Ten quantum particles joined as a tree with four leaves: bounds from springs

Ten distinguishable particles of mass 1 move in the one-dimensional continuum at zero total momentum. They are bonded along 1–2, 1–3, 2–6, 3–4, 4–5, 6–7, 7–8, 7–9, 7–10, and H = Σpᵢ²/2mᵢ + Σ_bonds v(r), with ħ = 1. Bound the ground-state energy E for v = ln r and v = r⁴.

Bounds are rounded outwards (lower ones down, upper ones up), and the constants in their formulas in the safe direction. Percentages come from the printed numbers.

If the kinetic energy is at least Σap², with each p conjugate to its bond, then E is at least the sum of the lowest levels e(a) of ap² + v. The naive split divides each particle's 1/2m equally among its bonds. Any springs kr²/2 on the bonds give a split that wastes nothing: if their ground state has ⟨r²⟩ = (1/2)D on a bond, then a = kD²/2 and p = Σₗ⟨rₗ·r⟩pₗ/⟨r²⟩ (optimized Hall–Post). In the tables D, a and e are rounded down in turn, and sums count each bond of a row. For k = 1 the normal modes' z = ω² solve (z − 1)²(z⁷ − 16z⁶ + 100z⁵ − 310z⁴ + 498z³ − 392z² + 126z − 10) = 0, and are 0.115, 0.540, 1, 1, 1.27, 2.17, 3.06, 3.74, 5.10, so Σω = ΣD ≈ 11.62.
bonds | naive a | D | a
1–2 | 1/4 + 1/4 = 1/2 | 1.27773 | 0.81629
1–3 | 1/4 + 1/4 = 1/2 | 1.28219 | 0.82200
2–6 | 1/4 + 1/4 = 1/2 | 1.27180 | 0.80873
3–4 | 1/4 + 1/4 = 1/2 | 1.29351 | 0.83658
4–5 | 1/4 + 1/2 = 3/4 | 1.35814 | 0.92227
6–7 | 1/4 + 1/8 = 3/8 | 1.21722 | 0.74081
7–8, 7–9, 7–10 | 1/8 + 1/2 = 5/8 | 1.30552 | 0.85219

For v = ln r, scaling gives e(a) ≥ −0.529838 + (ln a)/2. The best springs obey k ∝ 1/D, solved by iteration (0.1 s) and rounded.
bond | naive e | e at k = 1 | tuned k | D | a | e
1–2 | −0.8765 | −0.6314 | 0.92 | 1.3318 | 0.8158 | −0.6317
1–3 | −0.8765 | −0.6279 | 0.91 | 1.3441 | 0.8220 | −0.6279
2–6 | −0.8765 | −0.6360 | 0.93 | 1.3164 | 0.8058 | −0.6378
3–4 | −0.8765 | −0.6191 | 0.9 | 1.3657 | 0.8393 | −0.6175
4–5 | −0.6737 | −0.5703 | 0.82 | 1.4963 | 0.9179 | −0.5727
6–7 | −1.0203 | −0.6799 | 1 | 1.2267 | 0.7523 | −0.6722
7–8 (×3) | −0.7649 | −0.6099 | 0.89 | 1.3816 | 0.8494 | −0.6115
Summing over bonds gives E ≥ −7.4947 (naive), −5.5943 (k = 1) and −5.5943 (tuned k). Parabolas α + 2.66 kr²/2 that touch v lie above it, so envelope theory gives Σα + (1/2)Σω ≤ −8.4506 + 5.5223 × √2.66, and E ≤ 0.5560. A Gaussian with variances sD has ⟨H⟩ ≤ 1.3806/s + 4.5 ln s − 4.3435, so E ≤ −5.1605 at s = 0.307. Write it as exp(−ρ²/4s). Any function of this hyperradius ρ sees at most −0.61360∇² + 9 ln ρ − 13.712 in 9 dimensions, the operator that reproduces those terms, so E ≤ −5.2400. On a tree, a product of two-body ground states has no cross terms, so E ≤ 9 e(1) ≤ −4.7685, as e(1) ≤ −0.529837.
Thus −5.5943 ≤ E ≤ −5.2400. Relative to ⟨T⟩ = 4.5, the three splits fall short by 50%, 7.9% and 7.9%, and the envelope misses by 129%. After rounding, tuning the springs gains nothing.

For v = r⁴, scaling gives e(a) ≥ 1.06036 a^(2/3). The best springs obey k ∝ D, solved by iteration (0.1 s) and rounded.
bond | naive e | e at k = 1 | tuned k | D | a | e
1–2 | 0.6679 | 0.92615 | 0.96 | 1.30418 | 0.81642 | 0.92625
1–3 | 0.6679 | 0.93046 | 0.96 | 1.30819 | 0.82145 | 0.93005
2–6 | 0.6679 | 0.92042 | 0.96 | 1.29932 | 0.81035 | 0.92165
3–4 | 0.6679 | 0.94143 | 0.97 | 1.31290 | 0.83599 | 0.94099
4–5 | 0.8753 | 1.00467 | 1 | 1.35915 | 0.92364 | 1.00566
6–7 | 0.5514 | 0.86814 | 0.93 | 1.25834 | 0.73629 | 0.86460
7–8 (×3) | 0.7751 | 0.95311 | 0.97 | 1.32629 | 0.85313 | 0.95381
Summing over bonds gives E ≥ 6.4236 (naive), 8.45060 (k = 1) and 8.45063 (tuned k). Parabolas α + 1.95 kr²/2 that touch v lie below it, so envelope theory gives Σα + (1/2)Σω ≥ −1.9948 + 5.7088 × √1.95, and E ≥ 5.9771. A Gaussian with variances sD has ⟨H⟩ ≤ 1.4273/s + 46.597 s², so E ≤ 8.6212 at s = 0.248. Functions of its hyperradius see at most −0.63436∇² + 0.47068 ρ⁴ in 9 dimensions, so E ≤ 8.5704. On a tree, a product of two-body ground states has no cross terms, so E ≤ 9 e(1) ≤ 9.5434, as e(1) ≤ 1.06037.
Thus 8.45063 ≤ E ≤ 8.5704. Relative to the best upper bound, the three splits fall short by 25%, 1.4% and 1.4%, and the envelope misses by 30%. Tuning the springs closes under 1% of the gap left at k = 1.